Closed-walk bounds for the Γ-matrix Kitaev model on a bond-depleted simple cubic lattice, K = (3, 2, 3)

Spins 3/2, each with five anticommuting Hermitian matrices Γ that square to 1, sit on an infinite simple cubic lattice with 1/3 of its bonds removed. Its 3D cell has eight sites (A1 to A4, B1, B2, C1, C2), and A2(1,0,0) is A2 shifted by (1,0,0) cells. Each cell's 16 bonds form three symmetry classes:
class 1, K₁ = 3: A1–A2, A1–A2(1,0,0), A1–A2(0,1,0), A1–A2(1,1,0), A3–A4, A3–A4(1,0,0), A3–A4(0,1,0), A3–A4(1,1,0) (making sheets)
class 2, K₂ = 2: B1–C1, B1–C1(−1,−1,0), B2–C2, B2–C2(−1,1,0) (making chains)
class 3, K₃ = 3: A1–B1, A2–B2, A3–B1, A4–B2(0,0,1) (making three-site paths)
A site uses a different Γ for each of its bonds in H = Σ K ΓᵢΓⱼ. Bound the ground-state energy per site, e, without assuming a flux sector.

Bounds are rounded outwards (lower ones down, upper ones up), and any percentage after “over” down. Gaps come from the printed bounds.

Kitaev's mapping turns H into free Majorana fermions with conserved bond signs uᵢⱼ = −uⱼᵢ = ±1. For the best signs, e = −⟨|ε|⟩/2, averaged over the eigenvalues ε of Mᵢⱼ = iKuᵢⱼ. Row sums show |ε| ≤ 15. The moments μₙ = ⟨εⁿ⟩ count closed walks, and odd loops cancel against their reverses. Let w₁, w₂, w₃ be the mean product of iu around these loops, from −1 (π flux) to 1:
w₁: A1–A2(1,0,0)–A1(1,0,0)–A2(1,1,0), four squares a cell
w₂: A1–A2(1,0,0)–A1(1,0,0)–A2(1,1,0)–A1(0,1,0)–A2(0,1,0), eight hexagons a cell
w₃: A1–A2(1,0,0)–B2(1,0,0)–C2(0,1,0)–B2(0,1,0)–A2(0,1,0), four hexagons a cell
With ΣK² = 45 at A1, 26 at B1 and 8 at C1,
  μ₂ = 31
  μ₄ = 2136 + 324w₁
  μ₆ = 185482 + 69984w₁ + 8748w₂ + 1944w₃
  μ₈ = 17927690 + 11314080w₁ + 2624400w₂ + 391392w₃ + 979776v
where −1 ≤ v ≤ 1 averages the 80 further loops a cell that 8 steps can trace.

Cauchy–Schwarz gives e ≥ −√μ₂/2 ≥ −2.7839. An even polynomial that touches t = |ε| from above at 7/2 and 9 uses more:
  2980719 + 359503t² − 3488t⁴ + 16t⁶ − 1968750t = (2t − 7)²(t − 9)²(751 + 100t + 4t²) ≥ 0.
Averaging gives 1968750⟨|ε|⟩ ≤ 9642656 − 10368w₁ + 139968w₂ + 31104w₃, which is at most 9824096, at w₁ = −1, w₂ = 1 and w₃ = 1. So e ≥ −2456024/984375 > −2.4951.

For a trial sector, take u = 1 along each bond as listed, but −1 on A1–A2, A3–A4(1,1,0) and B1–C1, repeated in every cell. Then w₁ = −1, w₂ = 1 and w₃ = 1, and this sector has μ₄ = 1812 and μ₆ = 126190. Hölder's inequality gives e ≤ −√(μ₂³/μ₄)/2 ≤ −2.0273, and polynomials under |ε| of degree 8, 12 and 32 give −2.2244, −2.2998 and −2.3601. An uncertified band sum is −2.3753.

Any even polynomial above |ε| on [0, 15] bounds e from below once every loop is given its worst flux. A linear program picks one of each degree, and Sturm's theorem checks it. The last two columns describe the uncertified optimum, and like the gap they use the loop relations.
degree | loop types | e ≥ | with loop relations | relative gap to −2.3601 | touches at t | w₁, w₂, w₃
2 | 0 | −2.7839 | −2.7839 | 18% | 5.6 | –
4 | 1 | −2.6883 | −2.6883 | 14% | 5.2, 15.0 | −1
6 | 3 | −2.4942 | −2.4942 | 5.7% | 3.5, 9.0 | −0.71, 1, 1
8 | 13 | −2.4935 | −2.4764 | 4.9% | 3.1, 8.3, 15.0 | −1, 1, 1
10 | 44 | −2.4914 | −2.4434 | 3.5% | 2.6, 7.5, 10.1 | −0.92, 1, 1
12 | 285 | −2.4914 | −2.4354 | 3.2% | 2.4, 6.9, 9.5, 15.0 | −0.94, 1, 1
The 9886 loop relations at degree 12 are among the linear inequalities that follow when two loops' signs fix that of a third.

The best lower bound is the table's entry for degree 12 with loop relations, from a separate polynomial that isn't printed. So −2.4354 ≤ e ≤ −2.3601. At degree 12 with the loop relations, w₁ ≥ 0.69 would force e ≥ −2.3595, so over 15% of those squares have π flux. The 0.0753 between the bounds is too wide for this energy argument to fix the sign of w₁, w₂ or w₃.